Which occupied and virtual blocks of T1 and T2 matter: 8 electrons in 7 orbitals of SiN⁺ at 1.56 Å

SiN⁺, with its nuclei 1.56 Å apart along z. We keep 8 electrons in 7 localized ROHF/cc-pVDZ orbitals of the triplet, and freeze the other 12. Filled in the mean field: 1 = σ(Si–N), 2 = πx(Si–N), 3 = s(Si). Half filled: 4 = py(N), 5 = sp(N). Empty: 6 = πx*(Si–N), 7 = σ*(Si–N).

H = Σ h_pq E_pq + ½ Σ (pq|rs)(E_pq E_rs − δ_qr E_ps), where E_pq = a_p†a_q + b_p†b_q, and a and b annihilate up and down electrons. Our bounds are for this finite model, defined by these rounded integrals, with h_pq = h_qp, (pq|rs) = (qp|rs) = (rs|pq) and all others zero. Repulsion integrals under 12 were replaced by their mean field. All energies are in millihartree.
h11 = −4876, h22 = −4046, h33 = −2975, h44 = −4179, h55 = −4118, h66 = −2852, h77 = −2927, h13 = −222, h15 = 93, h17 = 488, h26 = 513, h35 = 476, h37 = −246, h57 = −282
(11|11) = 701, (11|22) = 600, (11|33) = 309, (11|44) = 630, (11|55) = 603, (11|66) = 366, (11|77) = 454, (22|22) = 574, (22|33) = 293, (22|44) = 546, (22|55) = 540, (22|66) = 358, (22|77) = 402, (33|33) = 436, (33|44) = 286, (33|55) = 289, (33|66) = 364, (33|77) = 357, (44|44) = 637, (44|55) = 573, (44|66) = 339, (44|77) = 409, (55|55) = 659, (55|66) = 338, (55|77) = 392, (66|66) = 365, (66|77) = 345, (77|77) = 394
(12|12) = 110, (13|13) = 14, (14|14) = 118, (15|15) = 108, (16|16) = 21, (17|17) = 69, (23|23) = 13, (24|24) = 28, (25|25) = 31, (26|26) = 79, (27|27) = 23, (35|35) = 43, (36|36) = 69, (37|37) = 45, (45|45) = 36, (47|47) = 22, (56|56) = 15, (57|57) = 40, (67|67) = 25
(11|13) = 31, (11|15) = −43, (11|17) = −132, (11|26) = −124, (11|35) = −95, (11|37) = 44, (11|57) = 79, (22|13) = 16, (22|17) = −97, (22|26) = −117, (22|35) = −79, (22|37) = 41, (22|57) = 59, (33|15) = −47, (33|17) = 15, (33|26) = 37, (33|35) = 37, (33|57) = −35, (44|13) = 14, (44|17) = −111, (44|26) = −117, (44|35) = −88, (44|37) = 39, (44|57) = 68, (55|15) = 59, (55|17) = −92, (55|26) = −126, (55|35) = −102, (55|37) = 22, (55|57) = 84, (66|15) = −25, (66|17) = −16, (66|37) = 19, (77|13) = 22, (77|15) = −56, (77|17) = −47, (77|26) = −26, (77|35) = −21, (77|37) = 19, (77|57) = 14
(12|16) = −39, (12|25) = 15, (12|27) = −15, (12|36) = 24, (12|56) = −18, (12|67) = 34, (13|15) = −30, (13|37) = 16, (14|45) = 21, (14|47) = −22, (15|17) = 14, (15|26) = −32, (15|35) = −17, (16|25) = −13, (16|27) = 14, (17|26) = 54, (17|35) = 26, (17|57) = −41, (23|36) = 25, (23|67) = 12, (25|56) = −15, (26|35) = 40, (26|57) = −39, (27|36) = 16, (35|37) = −23, (35|57) = −30, (36|67) = 19

We want the energy E of the lowest triplet to within 5, using only some blocks of the three-index conditions. A block takes each factor from one class of the mean field's orbitals: occupied (o), {1,2,3}; singly occupied (s), {4,5}; virtual (v), {6,7}. The variational 2-RDM (two-electron reduced density matrix) lower bound, or bootstrap, is a semidefinite program. Its unknowns are the one- and two-body moments (expectation values), and it minimizes ⟨H⟩ under conditions that the true state meets. The moments that it finds, the minimizer, need not be those of any state. They can be taken real, and averaged over spin rotations and the changes of orbitals' signs that leave H unchanged. For an open shell, averaging over rotations makes the program smaller but the bound weaker. We start with the sum rules ⟨N⟩ = 8, ⟨E_pq N⟩ = 8⟨E_pq⟩ and ⟨S²⟩ = 2, and with ⟨O†O⟩ ≥ 0 for every O that removes two electrons (the P condition), adds two (Q) or moves one (G). At each step we try further conditions, shortlist them, and from that list keep the cheapest that meets the target, or else the cheapest that gains at least two thirds as much as the best. A new block can be a matrix of its own, or share one with other blocks, which adds the entries between them. If it joins the last matrix that we kept, we count only the rise in cost.

For orbital 1, say, α1 = a1†a1, β1 = b1†b1, α1′ = 1 − α1, n1 = E11, m1 = 2 − n1, q1 = n1 − 1, S1 is its spin, and z1, s1 and d1 project on zero, single and double occupation. A configuration lists the number of electrons in each orbital. The upper bound comes from a truncated configuration-interaction (CI) trial state, here CISD (up to two electrons moved from 2221100), at −19896.64. Its main configurations, with their weights rounded down, are 2221100 88.0%, 2111210 3.4%, 2211200 3.2%, 2121110 1.9%, 2021120 0.76%, 2201120 0.59%. We build several such states with the help of full CI, which is affordable here, and pick one with a small error. Full CI also guides the search, by showing how much is left to gain. Numbers are computed in floating point unless they are called proved. Proved bounds are rounded outwards. Unproved energies and gains can be off by 1 in their last digit, as we round them so that they add up. Working uses the printed numbers, an expectation value given without working uses the unrounded moments, and a 0 may be a small number rounded.

Step 1. P, Q and G give −19922.95, which leaves a gap of 26.31. We show a few of the moments, rounded, in units of 10⁻³. We mostly pick ones that differ a lot from the trial state's, or that a test below depends on.
moment | meaning | trial state | minimizer
m2 | holes in πx(Si–N) | 79 | 265
q5 | excess electrons in sp(N) | 72 | 185
m2n6 | holes in πx(Si–N) times electrons in πx*(Si–N) | 94 | 204
n6n7 | electrons in πx*(Si–N) times electrons in σ*(Si–N) | 6 | 36
E62 | an electron from πx(Si–N) to πx*(Si–N) | 195 | 193
E32² | a pair from πx(Si–N) to s(Si) | 14 | 35
E62² | a pair from πx(Si–N) to πx*(Si–N) | −164 | −245
Against the trial state, the minimizer changes the terms of H that move no electrons by +34.0. Among the others, it saves most on moving an electron from πx(Si–N) to πx*(Si–N) (−8.7), then a pair from πx(Si–N) to πx*(Si–N) (−6.4), then an electron from sp(N) to σ*(Si–N) (−5.7).

To find the numbered tests, we scan thousands of simple three-index inequalities at the minimizer, and pick a few that it breaks, favouring short ones with a large estimated gain.

Erdahl's T2 condition is ⟨O†O + OO†⟩ ≥ 0 for any sum O of products of a creator followed by two annihilators. The three-body terms cancel.
(1) This tests the amplitude for moving a pair from πx*(Si–N) to σ*(Si–N) with the T2 operators u = b7†a2a6 and v = b6†a2a7, writing (u,v) for ⟨u†v + vu†⟩.
(u,u) = ⟨α2α6β7′ + α2′α6′β7⟩ = ⟨½ n6 − ¼ m2n6 + ¼ m2n7 − ¼ n6n7 + ⅓ S2·S6 + ⅓ S2·S7 + ⅓ S6·S7⟩ = ½(134) − ¼(204) + ¼(20) − ¼(36) + ⅓(−45) + ⅓(−5) + ⅓(−4) = −6, which is already impossible
(v,v) = ⟨α2β6′α7 + α2′β6α7′⟩ = ⟨½ n7 + ¼ m2n6 − ¼ m2n7 − ¼ n6n7 + ⅓ S2·S6 + ⅓ S2·S7 + ⅓ S6·S7⟩ = ½(32) + ¼(204) − ¼(20) − ¼(36) + ⅓(−45) + ⅓(−5) + ⅓(−4) = 35
(u,v) = ⟨−a7†b7†b6a6⟩ = ⟨−½ E76²⟩ = −½(17) = −8.5
For O = 4u + v, (O,O) = 16(−6) + 35 + 8(−8.5) = −129, which is impossible. The trial state gives 118.

T1 is like T2, but for products of three annihilators.
(2) This tests the amplitude for moving a pair from πx(Si–N) to s(Si) with the T1 operators u = a2b2a6 and v = a3b3a6.
(u,u) = ⟨α2β2α6 + α2′β2′α6′⟩ = ⟨½ n6 + z2 − ½ m2n6⟩ = ½(134) + 18 − ½(204) = −17, which is already impossible
(v,v) = ⟨α3β3α6 + α3′β3′α6′⟩ = ⟨½ n6 + z3 − ½ m3n6⟩ = ½(134) + 23 − ½(131) = 24.5
(u,v) = ⟨a3†b3†b2a2⟩ = ⟨½ E32²⟩ = ½(35) = 17.5
For O = 2u − v, (O,O) = 4(−17) + 24.5 − 4(17.5) = −113.5, which is impossible. The trial state gives 21.4.

A condition's cost is its number of Lagrange multipliers: one for an equation or inequality, and r(r + 1)/2 for each spin block with r rows, which makes 3724 for P, Q and G. Its least eigenvalue is that of its matrix at the current minimizer, in the moments' units, with a row for each distinct product of operators. Its gain is the rise in the bound when we add it and solve again.
condition | cost | least eigenvalue | gain
T1 on ooo | 37 | 739 | 0.00
T1 on oos | 192 | 372 | 0.00
T1 on oov | 192 | −24 | 1.75
T1 on oss | 84 | 21 | 0.00
T1 on osv | 378 | −9.4 | 1.06
T1 on ovv | 84 | 0.98 | 0.00
T1 on sss | 3 | 17 | 0.00
T1 on ssv | 39 | 2.1 | 0.00
T1 on svv | 39 | 378 | 0.00
T1 on vvv | 3 | 910 | 0.00
T2 on o†oo | 423 | −2.9 | 0.25
T2 on o†os | 837 | −1.2 | 0.08
T2 on o†ov | 837 | −2.0 | 0.21
T2 on o†ss | 84 | 3.2 | 0.00
T2 on o†sv | 378 | 328 | 0.00
T2 on o†vv | 84 | 832 | 0.00
T2 on s†oo | 192 | 330 | 0.00
T2 on s†os | 378 | 41 | 0.00
T2 on s†ov | 378 | −8.6 | 0.20
T2 on s†ss | 39 | 45 | 0.00
T2 on s†sv | 172 | 40 | 0.00
T2 on s†vv | 39 | 471 | 0.00
T2 on v†oo | 192 | 745 | 0.00
T2 on v†os | 378 | 391 | 0.00
T2 on v†ov | 378 | −7.5 | 0.71
T2 on v†ss | 39 | 29 | 0.00
T2 on v†sv | 172 | −3.0 | 0.11
T2 on v†vv | 39 | 2.7 | 0.00
We keep T1 on oov, and the gap falls to 24.56.

Step 2.
moment | meaning | trial state | minimizer
d7 | σ*(Si–N) doubly occupied | 2 | 10
m2 | holes in πx(Si–N) | 79 | 222
q5 | excess electrons in sp(N) | 72 | 161
m2n6 | holes in πx(Si–N) times electrons in πx*(Si–N) | 94 | 169
E62 | an electron from πx(Si–N) to πx*(Si–N) | 195 | 197

(3) This tests the amplitude for moving an electron from s(Si) to sp(N) with the T1 operators u = a2b3a6, v = a2b5a6 and w = b2a5a6.
(u,u) = ⟨α2β3α6 + α2′β3′α6′⟩ = ⟨½ n6 + ¼ m2m3 − ¼ m2n6 − ¼ m3n6 − ⅓ S2·S3 + ⅓ S2·S6 − ⅓ S3·S6⟩ = 2
(v,v) = ⟨α2β5α6 + α2′β5′α6′⟩ = ⟨¼ m2 + ¼ n6 − ¼ m2q5 − ¼ m2n6 + ¼ q5n6 − ⅓ S2·S5 + ⅓ S2·S6 − ⅓ S5·S6⟩ = 9
(w,w) = ⟨β2α5α6 + β2′α5′α6′⟩ = ⟨¼ m2 + ¼ n6 − ¼ m2q5 − ¼ m2n6 + ¼ q5n6 − ⅓ S2·S5 − ⅓ S2·S6 + ⅓ S5·S6⟩ = 37
(u,v) = ⟨−b5†b3α2′ + b5†b3α6⟩ = ⟨−⅓ E53m2 + ⅓ E53n6 + ⅙ E52E23 + ⅙ E63E56⟩ = −3
(u,w) = ⟨−a5†b2†b3a2⟩ = ⟨⅙ E53m2 − ⅓ E52E23⟩ = 14
(v,w) = ⟨−a2†b5†b2a5⟩ = ⟨⅔ S2·S5⟩ = 18
For O = 3u + 2v − 2w, (O,O) = 9(2) + 4(9) + 4(37) + 12(−3) − 12(14) − 8(18) = −146, which is impossible. The trial state gives 90.

(4) This tests the amplitude for moving an electron from σ(Si–N) to sp(N) with the T2 operators u = b7†a5a7 and v = b7†a1a7.
(u,u) = ⟨α5α7β7′ + α5′α7′β7⟩ = ⟨½ n7 − d7 + ⅔ S5·S7⟩ = ½(31) − 10 + ⅔(−13) ≈ −3.2, which is already impossible
(v,v) = ⟨α1α7β7′ + α1′α7′β7⟩ = ⟨½ n7 − d7 + ⅔ S1·S7⟩ = ½(31) − 10 + ⅔(−2) ≈ 4.2
(u,v) = ⟨a5†a1α7 − a5†a1β7⟩ = ⟨−⅙ E51n7 − ⅓ E71E57⟩ = −⅙(11) − ⅓(−16) = 3.5
For O = 2u − v, (O,O) = 4(−3.2) + 4.2 − 4(3.5) = −22.6, which is impossible. The trial state gives 16.4.

From here on we list a block on its own only if its least eigenvalue is negative, and among the six lowest for single blocks. We try only a few shared matrices: up to five that add a block to the last matrix that we kept and, from step 3, up to two that pair new blocks of the other type, T1 or T2. Where there are more to choose from, we compare their least eigenvalues, and favour low ones. We solve with 32 conditions, and list 11.
condition | cost | least eigenvalue | gain
T1 on oss | 84 | −4.7 | 0.01
T1 on osv | 378 | −8.0 | 0.62
T2 on o†oo | 423 | −2.1 | 0.11
T2 on s†ov | 378 | −3.0 | 0.03
T2 on v†ov | 378 | −2.3 | 0.13
T2 on v†sv | 172 | −4.2 | 0.22
T1 on oov and ooo in one matrix | 187 | −2.0 | 0.23
T1 on oov and oss in one matrix | 318 | −11 | 0.24
T1 on oov and osv in one matrix | 882 | −14 | 3.00
T1 on oov and ovv in one matrix | 318 | −7.3 | 1.30
T1 on oov and svv in one matrix | 195 | −4.2 | 0.31
We keep T1 on oov and osv in one matrix, and the gap falls to 21.56.

Step 3. The unit is now 10⁻⁴.
moment | meaning | trial state | minimizer
d7 | σ*(Si–N) doubly occupied | 23 | 99
m2 | holes in πx(Si–N) | 790 | 1826
s4 | py(N) singly occupied | 10000 | 9398
m3n6 | holes in s(Si) times electrons in πx*(Si–N) | 602 | 1307
E62 | an electron from πx(Si–N) to πx*(Si–N) | 1945 | 1890

(5) This tests the amplitude for moving an electron from σ(Si–N) to sp(N) with the T2 operators u = b7†a5a7, v = b7†a1a7 and w = b2†a2a7.
(u,u) = ⟨α5α7β7′ + α5′α7′β7⟩ = ⟨½ n7 − d7 + ⅔ S5·S7⟩ = ½(304) − 99 + ⅔(−76) ≈ 2.3
(v,v) = ⟨α1α7β7′ + α1′α7′β7⟩ = ⟨½ n7 − d7 + ⅔ S1·S7⟩ = ½(304) − 99 + ⅔(−25) ≈ 36
(w,w) = ⟨α2β2′α7 + α2′β2α7′⟩ = ⟨½ m2 − z2 + ⅔ S2·S7⟩ = ½(1826) − 188 + ⅔(−16) ≈ 714
(u,v) = ⟨a5†a1α7 − a5†a1β7⟩ = ⟨−⅙ E51n7 − ⅓ E71E57⟩ = −⅙(96) − ⅓(−140) ≈ 31
(u,w) = ⟨−a2†b7†b2a5⟩ = ⟨⅙ E75m2 − ⅓ E72E25⟩ = ⅙(−62) − ⅓(−127) = 32
(v,w) = ⟨−a2†b7†b2a1⟩ = ⟨⅙ E71m2 − ⅓ E72E21⟩ = ⅙(−72) − ⅓(144) = −60
For O = 9u − 6v − w, (O,O) = 81(2.3) + 36(36) + 714 − 108(31) − 18(32) + 12(−60) ≈ −2448, which is impossible. The trial state gives 3472.

(6) This tests the amplitude for moving an electron from s(Si) to sp(N) with the T1 operators u = b3a6a7, v = b2a5a7 and w = b5a6a7.
(u,u) = ⟨β3α6α7 + β3′α6′α7′⟩ = ⟨½ m3 − ¼ m3n6 − ¼ m3n7 + ¼ n6n7 − ⅓ S3·S6 − ⅓ S3·S7 + ⅓ S6·S7⟩ = 220
(v,v) = ⟨β2α5α7 + β2′α5′α7′⟩ = ⟨¼ m2 + ¼ n7 − ¼ m2q5 − ¼ m2n7 + ¼ q5n7 − ⅓ S2·S5 − ⅓ S2·S7 + ⅓ S5·S7⟩ = 254
(w,w) = ⟨β5α6α7 + β5′α6′α7′⟩ = ⟨½ − ½ q5 − ¼ n6 − ¼ n7 + ¼ q5n6 + ¼ q5n7 + ¼ n6n7 − ⅓ S5·S6 − ⅓ S5·S7 + ⅓ S6·S7⟩ = 4263
(u,v) = ⟨a6†b3†b2a5⟩ = ⟨⅓ E32E65 + ⅙ E62E35⟩ = 45
(u,w) = ⟨−b5†b3 + b5†b3α6 + b5†b3α7⟩ = ⟨−½ E53 + ⅓ E53n6 + ⅓ E53n7 + ⅙ E63E56 + ⅙ E73E57⟩ = 1054
(v,w) = ⟨a6†b5†b2a5⟩ = ⟨⅙ E62 + ⅙ E62q5 + ⅓ E52E65⟩ = 414
For O = 4u + v − w, (O,O) = 16(220) + 254 + 4263 + 8(45) − 8(1054) − 2(414) = −863, which is impossible. The trial state gives 1321.

We solve with 33 conditions, and list 11.
condition | cost | least eigenvalue | gain
T1 on ovv | 84 | −14 | 0.04
T2 on o†oo | 423 | −8.4 | 0.02
T2 on o†os | 837 | −1.9 | 0.00
T2 on o†ov | 837 | −8.7 | 0.05
T1 on oov, osv and ooo in one matrix | 391 | −42 | 0.22
T1 on oov, osv and oos in one matrix | 1056 | −71 | 0.63
T1 on oov, osv and oss in one matrix | 642 | −35 | 0.15
T1 on oov, osv and ovv in one matrix | 642 | −93 | 2.29
T1 on oov, osv and svv in one matrix | 411 | −51 | 0.76
T2 on o†ov and v†ov in one matrix | 2295 | −29 | 0.22
T2 on o†ov and v†oo in one matrix | 1785 | −24 | 0.19
We keep T1 on oov, osv and ovv in one matrix, and the gap falls to 19.27.

Step 4.
moment | meaning | trial state | minimizer
m2 | holes in πx(Si–N) | 790 | 1787
s4 | py(N) singly occupied | 10000 | 9464
z1 | σ(Si–N) empty | 8 | 48
E62 | an electron from πx(Si–N) to πx*(Si–N) | 1945 | 1982
E41E74 | electrons from σ(Si–N) to py(N) and from py(N) to σ*(Si–N) | 247 | 694
Against the trial state, the minimizer changes the terms of H that move no electrons by +30.6. Among the others, it saves most on moving an electron from πx(Si–N) to πx*(Si–N) (−8.9), then a pair from s(Si) to πx*(Si–N) (−5.3), then two electrons from σ(Si–N) and πx(Si–N) to πx*(Si–N) and σ*(Si–N) (−4.3).

(7) This tests the amplitude for moving an electron from σ(Si–N) to s(Si) with the T2 operators u = b1†a1a7, v = b1†a3a7 and w = b4†a1a4.
(u,u) = ⟨α1β1′α7 + α1′β1α7′⟩ = ⟨½ m1 − z1 + ⅔ S1·S7⟩ = ½(194) − 48 + ⅔(−27) = 31
(v,v) = ⟨β1′α3α7 + β1α3′α7′⟩ = ⟨½ m3 − ¼ m1m3 + ¼ m1n7 − ¼ m3n7 + ⅓ S1·S3 + ⅓ S1·S7 + ⅓ S3·S7⟩ = ½(1283) − ¼(167) + ¼(206) − ¼(356) + ⅓(−2) + ⅓(−27) + ⅓(21) ≈ 560
(w,w) = ⟨α1α4β4′ + α1′α4′β4⟩ = ⟨½ s4 + ⅔ S1·S4⟩ = ½(9464) + ⅔(2) ≈ 4733
(u,v) = ⟨−a3†a1 + a3†a1β1′ + a3†a1α7⟩ = ⟨−½ E31 + ½ E31m1 + ⅙ E31n7 − ⅙ E71E37⟩ = −½(291) + ½(14) + ⅙(6) − ⅙(−38) ≈ −131
(u,w) = ⟨−a7†b4†b1a4⟩ = ⟨−⅙ E71 − ⅙ E71q4 − ⅓ E41E74⟩ = −⅙(179) − ⅙(1) − ⅓(694) ≈ −261
(v,w) = 0
For O = 18u + 4v + w, (O,O) = 324(31) + 16(560) + 4733 + 144(−131) + 36(−261) + 8(0) = −4523, which is impossible. The trial state gives 5785.

We solve with 32 conditions, and list 10.
condition | cost | least eigenvalue | gain
T2 on o†oo | 423 | −8.0 | 0.02
T2 on o†os | 837 | −3.4 | 0.00
T2 on o†ov | 837 | −15 | 0.20
T1 on oov, osv, ovv and ooo in one matrix | 490 | −60 | 1.04
T1 on oov, osv, ovv and oos in one matrix | 1290 | −89 | 1.21
T1 on oov, osv, ovv and oss in one matrix | 795 | −34 | 0.32
T1 on oov, osv, ovv and ssv in one matrix | 513 | −34 | 0.33
T1 on oov, osv, ovv and svv in one matrix | 513 | −60 | 1.35
T2 on o†os and s†os in one matrix | 2295 | −30 | 0.06
T2 on o†ov and s†os in one matrix | 2295 | −22 | 0.36
We keep T1 on oov, osv, ovv and ooo in one matrix, and the gap falls to 18.23.

Step 5.
moment | meaning | trial state | minimizer
m2 | holes in πx(Si–N) | 790 | 1773
s4 | py(N) singly occupied | 10000 | 9444
z1 | σ(Si–N) empty | 8 | 47
E62 | an electron from πx(Si–N) to πx*(Si–N) | 1945 | 2050
E21E76 | electrons from σ(Si–N) to πx(Si–N) and from πx*(Si–N) to σ*(Si–N) | −164 | −330

(8) This tests the amplitude for moving an electron from σ(Si–N) to s(Si) with the T2 operators u = b1†a1a7, v = b1†a3a7 and w = b2†a1a6.
(u,u) = ⟨α1β1′α7 + α1′β1α7′⟩ = ⟨½ m1 − z1 + ⅔ S1·S7⟩ = 29
(v,v) = ⟨β1′α3α7 + β1α3′α7′⟩ = ⟨½ m3 − ¼ m1m3 + ¼ m1n7 − ¼ m3n7 + ⅓ S1·S3 + ⅓ S1·S7 + ⅓ S3·S7⟩ = 576
(w,w) = ⟨α1β2′α6 + α1′β2α6′⟩ = ⟨½ m1 − ¼ m1m2 − ¼ m1n6 + ¼ m2n6 + ⅓ S1·S2 + ⅓ S1·S6 + ⅓ S2·S6⟩ = 201
(u,v) = ⟨−a3†a1 + a3†a1β1′ + a3†a1α7⟩ = ⟨−½ E31 + ½ E31m1 + ⅙ E31n7 − ⅙ E71E37⟩ = −134
(u,w) = ⟨−a7†b2†b1a6⟩ = ⟨−⅓ E21E76 − ⅙ E71E26⟩ = 47
(v,w) = 0
For O = 5u + v − w, (O,O) = 25(29) + 576 + 201 + 10(−134) − 10(47) − 2(0) = −308, which is impossible. The trial state gives 329.

We solve with 31 conditions, and list 10.
condition | cost | least eigenvalue | gain
T2 on o†oo | 423 | −7.9 | 0.02
T2 on o†os | 837 | −4.0 | 0.00
T2 on o†ov | 837 | −14 | 0.12
T1 on oov, osv, ovv, ooo and oos in one matrix | 1440 | −86 | 1.34
T1 on oov, osv, ovv, ooo and oss in one matrix | 894 | −31 | 0.43
T1 on oov, osv, ovv, ooo and ssv in one matrix | 579 | −35 | 0.43
T1 on oov, osv, ovv, ooo and svv in one matrix | 579 | −80 | 1.66
T1 on oov, osv, ovv, ooo and vvv in one matrix | 127 | −19 | 0.36
T2 on o†os and s†os in one matrix | 2295 | −31 | 0.05
T2 on o†ov and s†os in one matrix | 2295 | −20 | 0.24
We keep T1 on oov, osv, ovv, ooo and svv in one matrix, and the gap falls to 16.57.

Step 6. The unit is now 10⁻³.
moment | meaning | trial state | minimizer
m2 | holes in πx(Si–N) | 79 | 182
s4 | py(N) singly occupied | 1000 | 931
z1 | σ(Si–N) empty | 1 | 5
E62 | an electron from πx(Si–N) to πx*(Si–N) | 195 | 199
E71E57 | electrons from σ(Si–N) to σ*(Si–N) and from σ*(Si–N) to sp(N) | −7 | −13

(9) This tests the amplitude for moving an electron from σ(Si–N) to s(Si) with the T2 operators u = b1†a1a5, v = b7†a1a7 and w = b3†a1a5.
(u,u) = ⟨α1β1′α5 + α1′β1α5′⟩ = ⟨½ m1 − z1 + ⅔ S1·S5⟩ = 3
(v,v) = ⟨α1α7β7′ + α1′α7′β7⟩ = ⟨½ n7 − d7 + ⅔ S1·S7⟩ = 4
(w,w) = ⟨α1β3′α5 + α1′β3α5′⟩ = ⟨¼ m1 + ¼ m3 − ¼ m1m3 − ¼ m1q5 + ¼ m3q5 + ⅓ S1·S3 + ⅓ S1·S5 + ⅓ S3·S5⟩ = 48
(u,v) = ⟨−a5†b7†b1a7⟩ = ⟨−⅙ E51n7 − ⅓ E71E57⟩ = 3
(u,w) = ⟨b3†b1α1′ − b3†b1α5⟩ = ⟨−⅓ E31 + ½ E31m1 − ⅓ E31q5 − ⅙ E51E35⟩ = −13
(v,w) = ⟨−a5†b7†b3a7⟩ = ⟨−⅙ E53n7 − ⅓ E73E57⟩ = −1
For O = 4u − 2v + w, (O,O) = 16(3) + 4(4) + 48 − 16(3) + 8(−13) − 4(−1) = −36, which is impossible. The trial state gives 36.

We solve with 30 conditions, and list 10.
condition | cost | least eigenvalue | gain
T2 on o†oo | 423 | −0.78 | 0.02
T2 on o†os | 837 | −0.74 | 0.01
T2 on o†ov | 837 | −1.6 | 0.14
T1 on oov, osv, ovv, ooo, svv and oos in one matrix | 1596 | −9.1 | 1.24
T1 on oov, osv, ovv, ooo, svv and oss in one matrix | 996 | −4.6 | 0.65
T1 on oov, osv, ovv, ooo, svv and sss in one matrix | 143 | −0.29 | 0.06
T1 on oov, osv, ovv, ooo, svv and ssv in one matrix | 647 | −6.4 | 0.99
T1 on oov, osv, ovv, ooo, svv and vvv in one matrix | 143 | −2.2 | 0.42
T2 on o†ov and s†os in one matrix | 2295 | −2.4 | 0.33
T2 on o†ov and s†ov in one matrix | 2295 | −2.1 | 0.16
We keep T1 on oov, osv, ovv, ooo, svv and ssv in one matrix, and the gap falls to 15.58.

Step 7. The unit is now 10⁻⁴.
moment | meaning | trial state | minimizer
d7 | σ*(Si–N) doubly occupied | 23 | 86
m2 | holes in πx(Si–N) | 790 | 1783
s4 | py(N) singly occupied | 10000 | 9371
z1 | σ(Si–N) empty | 8 | 44
E62 | an electron from πx(Si–N) to πx*(Si–N) | 1945 | 1985
Against the trial state, the minimizer changes the terms of H that move no electrons by +29.8. Among the others, it saves most on moving an electron from πx(Si–N) to πx*(Si–N) (−8.8), then a pair from s(Si) to πx*(Si–N) (−4.6), then an electron from σ(Si–N) to σ*(Si–N) (−3.8).

(10) This tests the amplitude for moving an electron from σ(Si–N) to s(Si) with the T2 operators u = b1†a1a5, v = b7†a5a7 and w = b3†a1a5.
(u,u) = ⟨α1β1′α5 + α1′β1α5′⟩ = ⟨½ m1 − z1 + ⅔ S1·S5⟩ = ½(184) − 44 + ⅔(−18) = 36
(v,v) = ⟨α5α7β7′ + α5′α7′β7⟩ = ⟨½ n7 − d7 + ⅔ S5·S7⟩ = ½(273) − 86 + ⅔(−61) ≈ 9.8
(w,w) = ⟨α1β3′α5 + α1′β3α5′⟩ = ⟨¼ m1 + ¼ m3 − ¼ m1m3 − ¼ m1q5 + ¼ m3q5 + ⅓ S1·S3 + ⅓ S1·S5 + ⅓ S3·S5⟩ = ¼(184) + ¼(1261) − ¼(159) − ¼(76) + ¼(783) + ⅓(0) + ⅓(−18) + ⅓(−20) ≈ 486
(u,v) = ⟨a1†b7†b1a7⟩ = ⟨−⅔ S1·S7⟩ = −⅔(−27) = 18
(u,w) = ⟨b3†b1α1′ − b3†b1α5⟩ = ⟨−⅓ E31 + ½ E31m1 − ⅓ E31q5 − ⅙ E51E35⟩ = −⅓(291) + ½(12) − ⅓(266) − ⅙(−292) = −131
(v,w) = ⟨a7†b3†b7a1⟩ = ⟨⅙ E31n7 + ⅓ E71E37⟩ = ⅙(20) + ⅓(−27) ≈ −5.7
For O = 4u − 3v + w, (O,O) = 16(36) + 9(9.8) + 486 − 24(18) + 8(−131) − 6(−5.7) ≈ −296, which is impossible. The trial state gives 505.

We solve with 28 conditions, and list 8.
condition | cost | least eigenvalue | gain
T2 on o†oo | 423 | −4.4 | 0.01
T2 on o†ov | 837 | −11 | 0.07
T1 on oov, osv, ovv, ooo, svv, ssv and oos in one matrix | 1752 | −66 | 1.16
T1 on oov, osv, ovv, ooo, svv, ssv and oss in one matrix | 1098 | −48 | 0.91
T1 on oov, osv, ovv, ooo, svv, ssv and sss in one matrix | 159 | −13 | 0.15
T1 on oov, osv, ovv, ooo, svv, ssv and vvv in one matrix | 159 | −27 | 0.37
T2 on o†ov and s†os in one matrix | 2295 | −19 | 0.22
T2 on o†ov and s†ov in one matrix | 2295 | −16 | 0.08
We keep T1 on oov, osv, ovv, ooo, svv, ssv and oss in one matrix, and the gap falls to 14.67.

We stop here, at our limit of seven steps.

T2′ extends T2 by letting each of its two squares add its own single annihilators, on any of the same orbitals, to O.
These seven additions cost 4530, and fall short of the target. For comparison, P, Q and G would leave 12.99 with all of T1 at a cost of 6958, or 5.35 with all of T2′ at a cost of 74781.

For the member of the multiplet with Sz = S, which S₊ annihilates, instead of the average over rotations, P, Q and G alone would cost 10675 and leave an energy gap of 10.92.

For the conditions that we kept, the Lagrange multipliers write H as a constant plus terms with nonnegative expectation values (a sum-of-squares certificate, too long to print). Rounding them and the trial state, checking in exact arithmetic and rounding the result outwards proves −19911.31 ≤ E ≤ −19896.63.
Evaluating the certificate in the trial state shows where the remaining gap is, rounded so as to add up: 0.04 in P, 2.32 in Q, 7.40 in G and 4.91 in T1 on oov, osv, ovv, ooo, svv, ssv and oss in one matrix. Full CI gives −19899.94, so 3.30 of the gap is the trial state's own error.